Exactly solvable pieces for the spin-2 Heisenberg model on the pendant-spin star lattice, J = (1, 1, 1)

Spins 2 sit on the infinite star lattice with one extra site hanging from every site. Its 2D cell has twelve sites (A1 to A6, B1 to B6), and A6(0,−1) is A6 shifted by (0,−1) cells. Each cell's 15 bonds form three symmetry classes:
class 1, J₁ = 1: A1–A2, A1–A4, A2–A4, A3–A5, A3–A6, A5–A6 (making triangles)
class 2, J₂ = 1: A1–A6(0,−1), A2–A3, A4–A5(−1,0) (making dimers)
class 3, J₃ = 1: A1–B3, A2–B1, A3–B2, A4–B4, A5–B5, A6–B6 (to the pendant sites, making dimers)
H = Σ J Sᵢ·Sⱼ counts each bond once, with ħ = 1. Bound the ground-state energy per site, e.

Decimal bounds are rounded outwards (lower ones down, upper ones up). Gaps and percentages come from the printed numbers.

Let cₖ be the mean of ⟨S·S⟩ over class k. The classes have 1/2, 1/4 and 1/2 bonds per site, so e = (1/2)c₁ + (1/4)c₂ + (1/2)c₃. An operator inequality on a small piece, averaged over its symmetry copies, constrains c₁, c₂ and c₃ in any state. Minimizing e under such constraints gives a lower bound. A piece's sites are numbered as listed, and a sum of spins shares its letter with its quantum number.

Single bonds allow −6 ≤ c₁, c₂, c₃ ≤ 4, so e ≥ −15/2, with the optimum c = (−6, −6, −6).

Stars.
(a) On the two-arm star {A1, B3, A6(0,−1)}, K = S₂+S₃ and T = S₁+K give S₁·K = (1/2)T(T+1) − (1/2)K(K+1) − 3, with minimum −10 at (K, T) = (4, 2) (next −8 at (3, 1), then −7 at (4, 3)). Its bonds 1–3 (class 2) and 1–2 (class 3) give c₂ + c₃ ≥ −10, which the last optimum's −12 violates.
(b) On the three-arm star {A1, A2, A4, B3}, K = S₂+S₃+S₄ and T = S₁+K give S₁·K = (1/2)T(T+1) − (1/2)K(K+1) − 3, with minimum −14 at (K, T) = (6, 4) (next −12 at (5, 3), then −10 at (4, 2)). Its bonds 1–2, 1–3 (class 1) and 1–4 (class 3) give 2c₁ + c₃ ≥ −14, which the last optimum's −18 violates.
By (a) and (b), e = (1/4)(c₂ + c₃) + (1/4)(2c₁ + c₃) ≥ −5/2 − 7/2 = −6, now at c = (−4, −4, −6).

Simplices.
(c) On the triangle {A1, A2, A4}, T = S₁+S₂+S₃ gives S₁·S₂ + S₁·S₃ + S₂·S₃ = (1/2)T(T+1) − 9, with minimum −9 at T = 0 (next −8 at 1, then −6 at 2). Its three bonds of class 1 give 3c₁ ≥ −9, which the last optimum's −12 violates.
By c₃ ≥ −6, (a) and (c), e = (1/4)c₃ + (1/4)(c₂ + c₃) + (1/6)(3c₁) ≥ −3/2 − 5/2 − 3/2 = −11/2, now at c = (−3, −4, −6).

Pieces with weighted inner bonds.
(d) On the tailed triangle {A1, B3, A2, A4}, K = S₃+S₄, L = S₂+K and T = S₁+L give 3S₁·L + 2S₃·S₄ = (3/2)T(T+1) − (3/2)L(L+1) + K(K+1) − 21, with minimum −36 at (K, L, T) = (2, 4, 2) and (3, 5, 3) (next −34 at (1, 3, 1) and (4, 6, 4)). Its bonds 1–3, 1–4, 3–4 (class 1) and 1–2 (class 3), counted with their weights, give 8c₁ + 3c₃ ≥ −36, which the last optimum's −42 violates.
By c₃ ≥ −6, (a) and (d), e = (1/16)c₃ + (1/4)(c₂ + c₃) + (1/16)(8c₁ + 3c₃) ≥ −3/8 − 5/2 − 9/4 = −41/8, now at c = (−9/4, −4, −6).

Trial states give upper bounds.
Point the spins in a plane, with A1 at 0°, A2 at 120°, A3 at 300°, A4 at 240°, A5 at 60°, A6 at 180°, B1 at 300°, B2 at 120°, B3 at 180°, B4 at 60°, B5 at 240°, B6 at 0° in every cell. Then c₁ = 4cos 120°, c₂ = 4cos 180° and c₃ = 4cos 180°, so e ≤ −4.
Put A3, A4, A6, B1, B3 and B5 down and A1, A2, A5, B2, B4 and B6 up in every cell. Then 4 of 6, 3 of 3 and 6 of 6 bonds are antiparallel, so c = (−4/3, −4, −4) and e ≤ −11/3 < −3.6666.
On each antiparallel bond, with i up and j down, now apply exp(−2iθ SˣᵢSʸⱼ), and write s = sin θ, u = cos θ. These gates commute, and a partner of spin S shortens a site's mean spin by u^(2S). Summing 2S over a site's partners gives m = 12 (A1, A2, A3, A6), 16 (A4, A5) and 4 (B1, B2, B3, B4, B5, B6). With g = uᵐ⁻¹, a gated bond's ⟨S·S⟩ is multiplied by gᵢgⱼ + s(gᵢ + gⱼ), and any other's by u^(2S) for each partner that its ends don't share:
  c₁ = (4/3)u¹⁶ − (8/3)u²⁶ − (8/3)su¹¹ − (8/3)su¹⁵
  c₂ = −(8/3)u²² − (4/3)u³⁰ − (16/3)su¹¹ − (8/3)su¹⁵
  c₃ = −(8/3)u¹⁴ − (4/3)u¹⁸ − 4su³ − (8/3)su¹¹ − (4/3)su¹⁵
At s = 0.1, c ≈ (−1.6094, −4.2863, −4.4735) and e ≤ −4.1130.
Or isolate the bonds {A1, B3}, {A2, B1}, {A3, B2}, {A4, B4}, {A5, B5} and {A6, B6}, repeated in every cell. Rotation-averaged ground states make all other bonds vanish. So e ≤ (−6 × 6)/12 = −3.

Each row keeps the pieces above it, except in the last column. Gaps run from the exact fractions above to the −4.1130 of the gated state, relative to its magnitude.
pieces added | inequalities kept for these pieces (the strongest for each left side) | e ≥ | gap | e ≥ from these and single bonds
single bonds | 6 | −7.5000 | 82% | −7.5000
stars | 8 | −6.0000 | 46% | −6.0000
simplices | 1 | −5.5000 | 34% | −6.0000
pieces with weighted inner bonds | 26 | −5.1250 | 25% | −5.2500
The last column also rests on:
  8c₁ + 3c₂ + 3c₃ ≥ −48, from weights 3 (1–2, 1–3, 1–4, 1–5) and 2 (4–5) on the 5-site piece {A1, B3, A6(0,−1), A2, A4}
  for simplices, e = (1/4)c₂ + (1/2)c₃ + (1/6)(3c₁) ≥ −3/2 − 3 − 3/2 = −6
  for pieces with weighted inner bonds, e = (1/16)c₂ + (5/16)c₃ + (1/16)(8c₁ + 3c₂ + 3c₃) ≥ −3/8 − 15/8 − 3 = −21/4
Of the inequalities kept in all rows together, 30 aren't printed above, as no bound in the table needs them.

So −5.1250 ≤ e ≤ −4.1130. The gated state leaves slack 1.5265 in c₃ ≥ −6, 1.2402 in (a) and 9.7043 in (d). Multiplied by 1/16, 1/4 and 1/16, that is 9%, 31% and 60% of the gap of 1.0120. With e ≤ −4.1130, single bonds and the lettered inequalities force −3.000 ≤ c₁ ≤ −0.226; c₂ ≤ 0.048; c₃ ≤ −2.226.